The best shape of cluster for the t–J model on the triangular lattice at n = 3/4

Spin-½ electrons move on an infinite two-dimensional lattice, and the operators c are projected so that no site is doubly occupied. The bond vectors, in the lattice basis, are (1,0), (0,1), (1,1). Each site has six bonds.

  H = Σ_bonds [−t T_ij + J(S_i·S_j − (1/4) n_i n_j)],

with T_ij = Σ_σ (c†_iσ c_jσ + h.c.), n_i = n_i↑ + n_i↓ and S_i the spin at i. Here t = −1 and J = 1.5. There are n = 3/4 electrons per site, and e is the ground-state energy per site.

Which of these clusters of seven sites gives the highest lower bound on e? Sites are named by position, so 10 is the site at (1,0).
  (a) 00 01 02 10 21 22 31
  (b) 01 10 11 13 22 23 34
  (c) 01 02 10 11 13 22 33
  (d) 00 01 02 10 12 20 21
  (e) 00 02 11 12 21 22 33
  (f) 00 01 02 11 12 21 23
  (g) 00 01 02 10 11 12 21
  (h) 00 01 02 10 11 12 22
  (i) 00 01 10 11 12 21 22

Bounds are rounded outwards (lower ones down, upper ones up). Gaps come from the printed numbers.

Averaging a ground state over the lattice's symmetries keeps its energy and gives equivalent terms equal means. So if a cluster operator h has the same total coefficient, for each type of term, as one cell of H − μ Σ n_i, then e − 0.75μ = ⟨h⟩, which is at least the lowest level λ of h over all sectors of particle number and Sᶻ. Each bound has its own best μ, and a cluster's means refer to a mixture of the lowest states of h with the right density. A cell has three bonds, so with the sites numbered as listed, equal weights are:
cluster | bonds | shape | weight of a bond | of a site
(a) | 12 14 23 45 56 57 | tree | 1/2 | 1/7
(b) | 13 23 35 46 56 67 | tree | 1/2 | 1/7
(c) | 12 14 25 34 46 67 | tree | 1/2 | 1/7
(d) | 12 14 23 25 35 46 47 67 | two triangles | 3/8 | 1/7
(e) | 13 24 34 35 36 46 56 67 | two triangles, three dangling sites | 3/8 | 1/7
(f) | 12 14 23 24 25 35 45 46 57 | three triangles, two dangling sites | 1/3 | 1/7
(g) | 12 14 15 23 25 26 36 45 47 56 57 | five triangles | 3/11 | 1/7
(h) | 12 14 15 23 25 26 36 45 56 57 67 | five triangles | 3/11 | 1/7
(i) | 12 13 14 24 25 34 36 45 46 47 57 67 | six triangles | 1/4 | 1/7

Upper bounds come from trial states. Uncorrelated sites, filled at random, have energy −81/128. A Fermi sea with one fixed spin direction on each site in a tripled cell (a net spin of 0.04 per site, densities that differ by up to 0.38 on equivalent sites) gives e ≤ −1.4025. Separate strips holding 5/6 of the bonds, in matrix-product states of bond dimension 120, give e ≤ −1.6485. A gap is the distance from a lower bound to −1.6485, relative to the energy −81/128 + 1.6485 ≈ 1.0157 gained over the uncorrelated sites.

Each bound is at its best μ. N lists the particle numbers in one optimal mixture, with uncertified probabilities.
cluster | equal weights | optimized weights | gap | N | seconds
(a) | −3.0712 | −2.9038 | 124% | 4 (0.005), 5 (0.739), 6 (0.256) | 0.5
(b) | −2.9057 | −2.8592 | 119% | 4 (0.21), 5 (0.33), 6 (0.46) | 0.3
(c) | −3.0985 | −2.8958 | 123% | 5 (0.75), 6 (0.25) | 0.8
(d) | −2.5319 | −2.3755 | 72% | 5 (0.748), 6 (0.251), others (0.001) | 0.4
(e) | −2.5826 | −2.2087 | 55% | 5 (0.75), 6 (0.25) | 0.5
(f) | −2.4251 | −2.1462 | 49% | 4 (0.06), 5 (0.63), 6 (0.31) | 0.5
(g) | −2.2302 | −2.0685 | 41% | 5 (0.75), 6 (0.25) | 0.8
(h) | −2.2176 | −2.0527 | 40% | 5 (0.75), 6 (0.25) | 1
(i) | −2.1575 | −1.9876 | 33% | 4 (0.13), 5 (0.49), 6 (0.38) | 0.3

Cluster (i) is best either way. Here a cluster with more bonds always gives the better optimized bound. Reweighting helps (e) most, by 0.3739.

The weights of (a), at μ = −0.65, round to
  h = 0.07 T_12 + 0.22 T_14 + 0.02 T_23 + 1.07 T_45 + 1.62(T_56 + T_57)/2 + 0.07 S_1·S_2 + 0.34 S_1·S_4 + 0.05 S_2·S_3 + 1.55 S_4·S_5 + 2.49(S_5·S_6 + S_5·S_7)/2 − 0.04 n_1 n_2 − 0.11 n_1 n_4 − 0.025 n_2 n_3 − 0.36 n_4 n_5 − 0.59(n_5 n_6 + n_5 n_7)/2 + 0.13 n_1 + 0.03 n_2 + 0.02 n_3 + 0.1 n_4 + 0.41 n_5 − 0.04(n_6 + n_7)/2.
With 0, 1, 2, … electrons the lowest levels are about 0.00, −1.36, −2.30, −2.376, −2.416, −2.417, −2.420, −2.36. The proved minimum gives e ≥ −2.4200 − 0.65 × 0.75 = −2.9075. A separate certificate, not shown, has less rounded coefficients, and its own minimum over all particle numbers gives −2.9038.

The weights of (h), at μ = −0.71, round to
  h = 0.23 T_12 + 0.14 T_14 + 0.32 T_15 + 0.22 T_23 + 0.43 T_25 + 0.34 T_26 + 0.21 T_36 + 0.21 T_45 + 0.43 T_56 + 0.26 T_57 + 0.21 T_67 + 0.24 S_1·S_2 + 0.15 S_1·S_4 + 0.62 S_1·S_5 + 0.18 S_2·S_3 + 0.77 S_2·S_5 + 0.47 S_2·S_6 + 0.19 S_3·S_6 + 0.4 S_4·S_5 + 0.75 S_5·S_6 + 0.47 S_5·S_7 + 0.26 S_6·S_7 − 0.135 n_1 n_2 − 0.13 n_1 n_4 − 0.12 n_1 n_5 − 0.2 n_2 n_3 + 0.16 n_2 n_5 − 0.1 n_2 n_6 − 0.07 n_3 n_6 − 0.11 n_4 n_5 − 0.01 n_5 n_6 − 0.18 n_5 n_7 − 0.23 n_6 n_7 + 0.15 n_1 − 0.06 n_2 + 0.12 n_3 + 0.15 n_4 + 0.01 n_5 + 0.06 n_6 + 0.28 n_7.
The levels are about 0.00, −0.59, −1.16, −1.39, −1.498, −1.525, −1.521, −1.47. The proved minimum gives e ≥ −1.5255 − 0.71 × 0.75 = −2.0580. A separate certificate with less rounded coefficients gives −2.0527.

For (i), at μ = −0.75, h is the sum over rows of the coefficient times the average of the operators.
operators | equal share | mean at equal shares (uncertified) | optimized coefficient, rounded
T_ij, total 3:
  T_12, T_13, T_25, T_36, T_57, T_67 | 1/2 | −0.48 | 1.08
  T_14, T_24, T_34, T_45, T_46, T_47 | 1/2 | −0.06 | 1.92
S_i·S_j, total 4.5:
  S_1·S_2, S_1·S_3, S_2·S_5, S_3·S_6, S_5·S_7, S_6·S_7 | 1/2 | −0.16 | 0.98
  S_1·S_4, S_2·S_4, S_3·S_4, S_4·S_5, S_4·S_6, S_4·S_7 | 1/2 | −0.15 | 3.52
n_i n_j, total −1.125:
  n_1 n_2, n_1 n_3, n_2 n_5, n_3 n_6, n_5 n_7, n_6 n_7 | 1/2 | 0.46 | 0.15
  n_1 n_4, n_2 n_4, n_3 n_4, n_4 n_5, n_4 n_6, n_4 n_7 | 1/2 | 0.69 | −1.275
n_i, total 0.75:
  n_1, n_2, n_3, n_5, n_6, n_7 | 6/7 | 0.71 | −0.13
  n_4 | 1/7 | 0.97 | 0.88
The levels are about 0.00, −0.38, −0.74, −1.11, −1.426, −1.426, −1.425, −1.34. The proved minimum gives e ≥ −1.4258 − 0.75 × 0.75 = −1.9883. A separate certificate with less rounded coefficients gives −1.9876. Equal weights let ⟨T_14⟩ exceed ⟨T_12⟩ by 0.42, and the optimum brings both to about −0.26.

The gap 0.3391 of (i) splits among the terms of H by the difference of their uncertified means:
term | coefficient per site | mean in the bound | in the best trial state | part of the gap
T_ij | 3 | −0.2607 | −0.1998 | 0.183
S_i·S_j | 4.5 | −0.1375 | −0.0986 | 0.175
n_i n_j | −1.125 | 0.5214 | 0.5381 | −0.019

Two shapes can share H, each adding its own λ. Pairing (i) with (a), (b), (c), (d), (e), (f), (g) or (h) gains nothing at this precision.

Result: −1.9876 ≤ e ≤ −1.6485, a gap of 33%. The lower bound comes from the separate certificate for cluster (i). The best mean-field energy found, −1.4025, is too high by 0.2460 to 0.5851.

With J set to zero, the optimized bounds become (a) −1.3706, (b) −1.3566, (c) −1.3596, (d) −1.3399, (e) −1.2091, (f) −1.1847, (g) −1.1458, (h) −1.1278 and (i) −1.0740, so the lead is unchanged.